Tangent bounds for a 2D quantum dot with 9 electrons (8 up, 1 down) at coupling 1/2

In the 2D continuum and in oscillator units, 9 electrons (8 up, 1 down) have H = Σ (pᵢ² + rᵢ²)/2 + Σ 1/(2rᵢⱼ), with 36 pairs. Bound the lowest energy E.

Final and intermediate bounds are rounded outwards (lower ones down, upper ones up), with their coefficients rounded in the safe direction. Gaps come from the printed bounds.

1. No repulsion. The shells hold 1, 2, 3, 2 up and 1 down, with 14 quanta in all, so E ≥ 14 + 9 = 23.

2. One tangent. 1/r is convex in r², so 1/r ≥ 3/(2d) − r²/(2d³) for any d > 0, which leaves a solvable oscillator. The sum of rᵢⱼ² is the particle number times the sum of squared distances from the centre of mass, so only the relative modes soften, to a frequency Ω. Here Ω² = 1 − 4.5/d³ and the constant is 27/d. Filling shells, the relative modes give at least 22Ω. At and near the optimized d:
d = 2.3: Ω = √(1 − 4.5/2.3³) ≥ 0.7938 and E ≥ 1 + 22·0.7938 + 27/2.3 ≥ 30.202
d = 2.54: Ω = √(1 − 4.5/2.54³) ≥ 0.8517 and E ≥ 1 + 22·0.8517 + 27/2.54 ≥ 30.367
d = 3.2: Ω = √(1 − 4.5/3.2³) ≥ 0.9288 and E ≥ 1 + 22·0.9288 + 27/3.2 ≥ 29.871

3. A tangent for each kind of pair. Take d = 2.14 for the eight ↑↓ pairs and 2.65 for the 28 ↑↑ pairs.
The ↑ and ↓ clouds oscillate against each other at √(1 − 4.5/2.14³) ≥ 0.7354.
Within ↑ there are at least 21 quanta with zero-point motion, at √(1 − 4/2.65³ − 0.5/2.14³) ≥ 0.8567.
E ≥ 1 + 0.7354 + 21·0.8567 + 6/2.14 + 21/2.65 ≥ 30.454.

4. A determinant. Fill the unit oscillator's orbitals, labelled by right and left circular quanta: (0,0) (1,0) (0,1) (2,0) (1,1) (0,2) (3,0) (0,3) for spin up; (0,0) for spin down. The pair distribution follows from the form factors ⟨a|e^(ik·r)|b⟩, quoted without e^(−x/2), where x = k²/2. Each mode contributes the Laguerre polynomial Lₙ(y) on the diagonal, and the squared modulus (m!/n!)y^(n−m)[Lₘ^(n−m)(y)]² between m < n quanta, with y = x/2.
The diagonal form factors sum to 9 − 7x + 5x²/4 − x³/24, whose square is 81 − 126x + 143x²/2 − 73x³/4 + 103x⁴/48 − 5x⁵/48 + x⁶/576.
Exchange removes the sum of all squared moduli, 8 + 11x²/2 − x³ + 23x⁴/96 + x⁵/96 + x⁶/576 (spin up) and 1 (spin down).
Halving the rest, Σ⟨e^(ik·rᵢⱼ)⟩ = (36 − 63x + 33x² − 69x³/8 + 61x⁴/64 − 11x⁵/192)e^(−x). By Fourier transformation, xʲe^(−x) adds to ⟨rˢ⟩ the Gaussian's value times (−s/2)(1 − s/2)…(j − 1 − s/2).
In Σ⟨1/rᵢⱼ⟩ the powers of x count as 1, 1/2, 3/4, 15/8, … times √(π/2), which gives (36 − 63/2 + 99/4 − 1035/64 + 6405/1024 − 3465/2048)·√(π/2) ≤ 22.110.
No particle can lose a quantum, so the centre of mass is in its ground state, and the relative motion has the oscillator energy 14 + 8 = 22, half of it kinetic.

5. The upper bound. Stretching only the relative coordinates by t gives ⟨H⟩ ≤ 1 + 11/t² + 11t² + 11.055/t. At t = 1.12, E ≤ 33.439.

Result: 30.454 ≤ E ≤ 33.439. Relative to the trial energy's rise above step 1, 10.439, the gaps are 29.4% (one tangent) and 28.6% (tangents by spin). The trial state's pairs have an rms distance of 1.12·√(9·22/36) ≈ 2.63 and a mean 1/r of 0.548, where step 2's tangent at d = 2.54 credits them with 0.380.

The single tangent and the same determinant at other couplings, with gaps relative to the upper bound's rise above 23:
Coupling 0.1: 24.5218 ≤ 1 + 22·√(1 − 0.9/2.4³) + 5.4/2.4 ≤ E ≤ 1 + 11(1.025² + 1/1.025²) + 2.211/1.025 ≤ 25.1840, a gap of 30.3%
Coupling 0.3: 27.490 ≤ 1 + 22·√(1 − 2.7/2.46³) + 16.2/2.46 ≤ E ≤ 1 + 11(1.07² + 1/1.07²) + 6.633/1.07 ≤ 29.401, a gap of 29.9%
Coupling 0.75: 33.846 ≤ 1 + 22·√(1 − 6.75/2.63³) + 40.5/2.63 ≤ E ≤ 1 + 11(1.17² + 1/1.17²) + 16.5825/1.17 ≤ 38.267, a gap of 29.0%
Coupling 1.25: 40.468 ≤ 1 + 22·√(1 − 11.25/2.8³) + 67.5/2.8 ≤ E ≤ 1 + 11(1.27² + 1/1.27²) + 27.6375/1.27 ≤ 47.324, a gap of 28.2%
Coupling 2.5: 55.50 ≤ 1 + 22·√(1 − 22.5/3.2³) + 135/3.2 ≤ E ≤ 1 + 11(1.47² + 1/1.47²) + 55.275/1.47 ≤ 67.47, a gap of 26.9%

Second case. 9 electrons (8 up, 1 down) have H = Σ (pᵢ² + rᵢ²)/2 + Σ 4/rᵢⱼ, with 36 pairs.

1. No repulsion. As in the last case.

2. One tangent. Here Ω² = 1 − 36/d³ and the constant is 216/d. Filling shells, the relative modes give at least 22Ω. At and near the optimized d:
d = 3.54: Ω = √(1 − 36/3.54³) ≥ 0.4341 and E ≥ 1 + 22·0.4341 + 216/3.54 ≥ 71.56
d = 4.4: Ω = √(1 − 36/4.4³) ≥ 0.7598 and E ≥ 1 + 22·0.7598 + 216/4.4 ≥ 66.80

3. A tangent for each kind of pair. Take d = 3.35 for the eight ↑↓ pairs and 3.6 for the 28 ↑↑ pairs.
The ↑ and ↓ clouds oscillate against each other at √(1 − 36/3.35³) ≥ 0.2059.
Within ↑ there are at least 21 quanta with zero-point motion, at √(1 − 32/3.6³ − 4/3.35³) ≥ 0.4557.
E ≥ 1 + 0.2059 + 21·0.4557 + 48/3.35 + 168/3.6 ≥ 71.77.

4. A determinant. As in the last case.

5. The upper bound. Stretching only the relative coordinates by t gives ⟨H⟩ ≤ 1 + 11/t² + 11t² + 88.44/t. At t = 1.67, E ≤ 88.59.

Result: 71.77 ≤ E ≤ 88.59. Relative to the trial energy's rise above step 1, 65.59, the gaps are 26.0% (one tangent) and 25.6% (tangents by spin). The trial state's pairs have an rms distance of 1.67·√(9·22/36) ≈ 3.92 and a mean 1/r of 0.368, where step 2's tangent at d = 3.54 credits them with 0.251.

The single tangent and the same determinant at other couplings, with gaps relative to the upper bound's rise above 23:
Coupling 0.8: 34.528 ≤ 1 + 22·√(1 − 7.2/2.65³) + 43.2/2.65 ≤ E ≤ 1 + 11(1.18² + 1/1.18²) + 17.688/1.18 ≤ 39.207, a gap of 28.9%
Coupling 2.4: 54.37 ≤ 1 + 22·√(1 − 21.6/3.15³) + 129.6/3.15 ≤ E ≤ 1 + 11(1.46² + 1/1.46²) + 53.064/1.46 ≤ 65.96, a gap of 27.0%
Coupling 6: 90.76 ≤ 1 + 22·√(1 − 54/3.95³) + 324/3.95 ≤ E ≤ 1 + 11(1.9² + 1/1.9²) + 132.66/1.9 ≤ 113.58, a gap of 25.2%
Coupling 10: 124.43 ≤ 1 + 22·√(1 − 90/4.6³) + 540/4.6 ≤ E ≤ 1 + 11(2.2² + 1/2.2²) + 221.1/2.2 ≤ 157.02, a gap of 24.3%
Coupling 20: 194.15 ≤ 1 + 22·√(1 − 180/5.7³) + 1080/5.7 ≤ E ≤ 1 + 11(2.7² + 1/2.7²) + 442.2/2.7 ≤ 246.48, a gap of 23.4%